Young-diagram inequalities for the SU(4) three-leg ladder

For each n ∈ ℤ, the sites aₙ, bₙ and cₙ have four states (colours), P swaps two sites, and

H = Σₙ [P(aₙ, aₙ₊₁) + P(bₙ, bₙ₊₁) + P(cₙ, cₙ₊₁) + P(aₙ, bₙ) + P(bₙ, cₙ)].

Bound the ground-state energy per cell, e, in exact rationals.

Bounds are rounded outwards (lower ones down, upper ones up), but values after ≈ are rounded to the nearest. The gap and percentages come from the printed bounds.

Averaged over n, let x = ⟨P(aₙ, aₙ₊₁) + P(cₙ, cₙ₊₁)⟩/2, y = ⟨P(bₙ, bₙ₊₁)⟩ and z = ⟨P(aₙ, bₙ) + P(bₙ, cₙ)⟩/2, so that e = 2x + y + 2z. A block here is two groups of sites, with one coupling inside each and one between them. The sum P(A) of all swaps in a group equals Σ(column − row) over the boxes of its Young diagram, which has at most four rows and is written by row lengths. The swaps across are P(A; B) = P(A ∪ B) − P(A) − P(B), and α⊗β → γ gives the diagrams of A, B and A ∪ B. A block's lowest level, averaged over its images under the lattice's symmetries, is a linear inequality on the means, and a linear program combines these.

Single bonds give x ≥ −1, y ≥ −1 and z ≥ −1, so e ≥ −2 − 1 − 2 = −5. Such blocks of three or four gain nothing in x, y and z alone.

Blocks of five sites:
- P(b₁, a₂, c₂, b₃; b₂) is least for [211]⊗[1] → [2111], at −5 + 2 = −3, so y + z ≥ −3/2 (the last optimum had −2).
Then e = 2x + (y + z) + z ≥ −2 − 3/2 − 1 = −9/2 = −4.5. An optimal point is x = −1, y = −1/2, z = −1. Such blocks of six gain nothing in x, y and z alone.

Bring in the uncoupled p = ⟨P(aₙ, bₙ₊₁) + P(bₙ, aₙ₊₁) + P(bₙ, cₙ₊₁) + P(cₙ, bₙ₊₁)⟩/4, which must cancel in the end:
- 2P(b₁, a₂; a₁) − P(b₁, a₂) is least for [11]⊗[1] → [111], at 2(−3 + 1) − (−1) = −3, tied with [2]⊗[1] → [21], so 2x + 2z − p ≥ −3.
- P(b₁, c₁, a₂, c₂, b₃; b₂) is least for [221]⊗[1] → [2211], at −5 + 2 = −3, tied with [311]⊗[1] → [3111], so 2y + 2z + p ≥ −3.
Then e = x + (1/2)(2x + 2z − p) + (1/2)(2y + 2z + p) ≥ −1 − 3/2 − 3/2 = −4. An optimal point is x = −1, y = −2/3, z = −2/3, p = −1/3.

Bring in the uncoupled q = ⟨P(aₙ, aₙ₊₂) + P(cₙ, cₙ₊₂)⟩/2, which must cancel in the end:
- 2P(b₁, a₂, a₃; a₁, b₂) − P(a₁, b₂) is least for [111]⊗[2] → [2111], at 2(−5 + 3 − 1) − 1 = −7, tied with [21]⊗[11] → [2111] and [21]⊗[2] → [221], so 2x + 2y + 4z + p + 2q ≥ −7.
- 3P(a₁, b₂, a₃; a₂) − P(a₁, b₂, a₃) is least for [111]⊗[1] → [1111], at 3(−6 + 3) − (−3) = −6, tied with [21]⊗[1] → [211] and [3]⊗[1] → [31], so 6x + 3z − 2p − q ≥ −6.
- 2P(a₁, a₃; a₂) − P(a₁, a₃) is least for [11]⊗[1] → [111], at 2(−3 + 1) − (−1) = −3, tied with [2]⊗[1] → [21], so 4x − q ≥ −3.
Then e = (5/33)(2x + 2y + 4z + p + 2q) + (8/33)(6x + 3z − 2p − q) + (2/33)(4x − q) + (1/33)y + (1/3)(2y + 2z + p) ≥ −35/33 − 16/11 − 2/11 − 1/33 − 1 = −41/11 ≈ −3.7273. An optimal point is x = −10/11, y = −1, z = −5/11, p = −1/11, q = −7/11.

All two-group blocks of up to six among seven consecutive sites (ordered a₁, b₁, c₁, a₂, …), with 10 unknowns, give e ≥ −227/61 ≈ −3.7213 from 9 inequalities, a separate certificate that is not printed. The uncoupled p and q were picked with hindsight, by trying subsets of the means in this program's certificate.

From above, take products of antisymmetrized blocks. A swap is −1 inside one, and between blocks its mean is the chance of equal colours. Periods of 1, 2, 3 and 4 cells were searched.
- Single sites, repeated every two cells: give colour 1 to a₁, c₁, b₂ and colour 2 to b₁, a₂, c₂. Then x = 0, y = 0 and z = 0, so e ≤ 0.
- Pairs, repeated every four cells: antisymmetrize a₁a₂ in colours {1, 2}, b₁b₂ in colours {3, 4}, c₁c₂ in colours {1, 2}, a₃a₄ in colours {3, 4}, b₃b₄ in colours {1, 2} and c₃c₄ in colours {3, 4}. Then x = (−4×1 + 4×0)/8 = −1/2, y = (−2×1 + 2×0)/4 = −1/2 and z = 0, so e ≤ −3/2 = −1.5.
- Up to four sites, repeated every four cells: antisymmetrize a₁a₂ in colours {1, 2}, b₁c₁b₂c₂ in a singlet, a₃a₄ in colours {3, 4} and b₃c₃b₄c₄ in a singlet. Then x = (−4×1 + 2×0 + 2×1/4)/8 = −7/16, y = (−2×1 + 2×1/4)/4 = −3/8 and z = (4×1/4 − 4×1)/8 = −3/8, so e ≤ −2.

Numerically, weighted clusters of 8 sites certify e ≥ −3.539 (0.8 s for the best cluster tried), and a matrix-product state of bond dimension 32 certifies e ≤ −2.587 (25 s). The gap between the rational bounds −227/61 (from all two-group blocks) and −2 is 1.72, about 45% of the best upper bound's depth below the infinite-temperature energy of 1.25.

The matrix-product state has x = −0.538, y = −0.383, z = −0.564, p = 0.045 and q = 0.054 (uncertified).

With coupling J on the z bonds, e = 2x + y + 2Jz. Leaving out the uncoupled pairs, the inequalities above give:

J | optimal x, y, z | e ≥
0 to 1/2 | −1, −1, −1/2 | −3 − J
1/2 to 4 | −1, −1/2, −1 | −5/2 − 2J